Certified correlations of the spin-½ Heisenberg J₁–J₂ chain with ring exchange

Each site n ∈ ℤ has a spin Sₙ of length ½ (ħ = 1), and

H = Σₙ [Sₙ·Sₙ₊₁ + 2 Sₙ·Sₙ₊₂ − 0.2 R(Sₙ, Sₙ₊₁, Sₙ₊₃, Sₙ₊₂)],

where R is the cyclic permutation of four spins plus its inverse. Bound the mean of O = R(Sₙ, Sₙ₊₁, Sₙ₊₃, Sₙ₊₂), averaged over n, in every ground state, and then other correlations.

Bounds, including those on probabilities, are rounded outwards (lower ones down, upper ones up). Widths and probabilities come from the printed bounds.

The spectrum of O runs from −2 to 2. A matrix-product state of bond dimension χ = 48 has energy at most U = −0.9608 per site. A ground state of H is a trial state for H + tΣₙO, so if that operator's energy is at least L(t), then t⟨O⟩ ≥ L(t) − U.

For t = 0.25, that operator is the sum of the translates of

K = 0.15 S₁·S₂ + 0.35 S₂·S₃ + 0.35 S₃·S₄ + 0.15 S₄·S₅ + 0.95 S₁·S₃ + 0.1 S₂·S₄ + 0.95 S₃·S₅ + 0.025 R(S₁, S₂, S₄, S₃) + 0.025 R(S₂, S₃, S₅, S₄).

The sectors of K begin at −(27 + √170)/40 ≈ −1.001 for total spin ½, −0.987 for 3/2 and 0.85 for 5/2. So ⟨O⟩ ≥ (−1.001 + 0.9608)/0.25 ≥ −0.161.

For t = −1, take

K = −0.65 S₁·S₂ + 1.15 S₂·S₃ + 1.15 S₃·S₄ − 0.65 S₄·S₅ + 1.5 S₁·S₃ − S₂·S₄ + 1.5 S₃·S₅ − 0.6 R(S₁, S₂, S₄, S₃) − 0.6 R(S₂, S₃, S₅, S₄).

The sectors of K begin at −(43 + √1346)/40 ≈ −1.9922 for total spin ½, −1.981 for 3/2 and −1.65 for 5/2. So ⟨O⟩ ≤ (−1.993 + 0.9608)/(−1) ≤ 1.033.

Averaged over translations, any state's density matrix on S₁…S₉ has equal marginals on its first and last eight spins. Minimizing the energy over all such matrices, at round values of t picked with hindsight from the optimization below, gives:

t | L(t) | ⟨O⟩
−2 | −3.651 | ≤ 1.346
−1 | −1.651 | ≤ 0.691
−0.5 | −1.296 | ≤ 0.671
0.2 | −0.9429 | ≥ 0.089
0.5 | −0.920 | ≥ 0.081
1 | −1.434 | ≥ −0.474

With t optimized for each side, and shown rounded, the interval closes as follows. Each row rests on separate certificates, which are not printed. Widths are fractions of the operator's spectral range.

cluster | L(0) | best t (lower, upper) | ⟨O⟩ | width | time
S₁…S₄ | −1.70001 | 0.485, −2.08 | −0.596 to 1.371 | 49% | 0.05 s
S₁…S₅ | −1.133 | 0.3225, −1.326 | −0.094 to 1.012 | 28% | 0.06 s
S₁…S₆ | −1.088 | 0.423, −0.2657 | 0.019 to 0.960 | 24% | 0.08 s
S₁…S₇ | −1.079 | 0.4093, −0.997 | 0.031 to 0.686 | 16% | 0.1 s
S₁…S₈ | −1.079 | 0.502, −0.989 | 0.064 to 0.675 | 15% | 0.2 s
S₁…S₉ | −1.005 | 0.359, −0.72 | 0.146 to 0.667 | 13% | 0.7 s

Without any U, S₁…S₉ allows −1.282 to 2; with U = −0.49999 (χ = 1), −0.811 to 1.137; with U = −0.695 (χ = 2), −0.450 to 0.939; with U = −0.919 (χ = 4), 0.037 to 0.711; with U = −0.949 (χ = 8), 0.114 to 0.680.

The same method bounds other means. The last two columns, from the density matrix that gives L(0) and from the trial state, are uncertified.

operator | spectral range | proved on S₁…S₉ | width | at L(0) | trial state
Sₙ·Sₙ₊₁ | 1 | −0.170 to 0.007 | 18% | −0.041 | −0.071
Sₙ·Sₙ₊₂ | 1 | −0.468 to −0.329 | 14% | −0.447 | −0.407
R(Sₙ, Sₙ₊₁, Sₙ₊₃, Sₙ₊₂) | 4 | 0.146 to 0.667 | 13% | 0.351 | 0.378
Sₙ·Sₙ₊₃ | 1 | −0.030 to 0.184 | 21% | 0.035 | 0.064
Sₙ·Sₙ₊₄ | 1 | 0.034 to 0.237 | 20% | 0.188 | 0.142
Sₙ·Sₙ₊₅ | 1 | −0.262 to 0.064 | 33% | −0.011 | −0.053
Sₙ·Sₙ₊₆ | 1 | −0.323 to 0.080 | 40% | −0.207 | −0.100
Sₙ·Sₙ₊₇ | 1 | −0.189 to 0.220 | 41% | 0.019 | 0.044

These averages over n have consequences. The spins Sₙ and Sₙ₊₂ are entangled for at least some n, as −0.329 < −0.25, the limit for separable states, and form a singlet with mean probability 57.9 to 71.8%. The signs of ⟨Sₙ·Sₙ₊₁⟩, ⟨Sₙ·Sₙ₊₃⟩, ⟨Sₙ·Sₙ₊₅⟩, ⟨Sₙ·Sₙ₊₆⟩ and ⟨Sₙ·Sₙ₊₇⟩ stay open.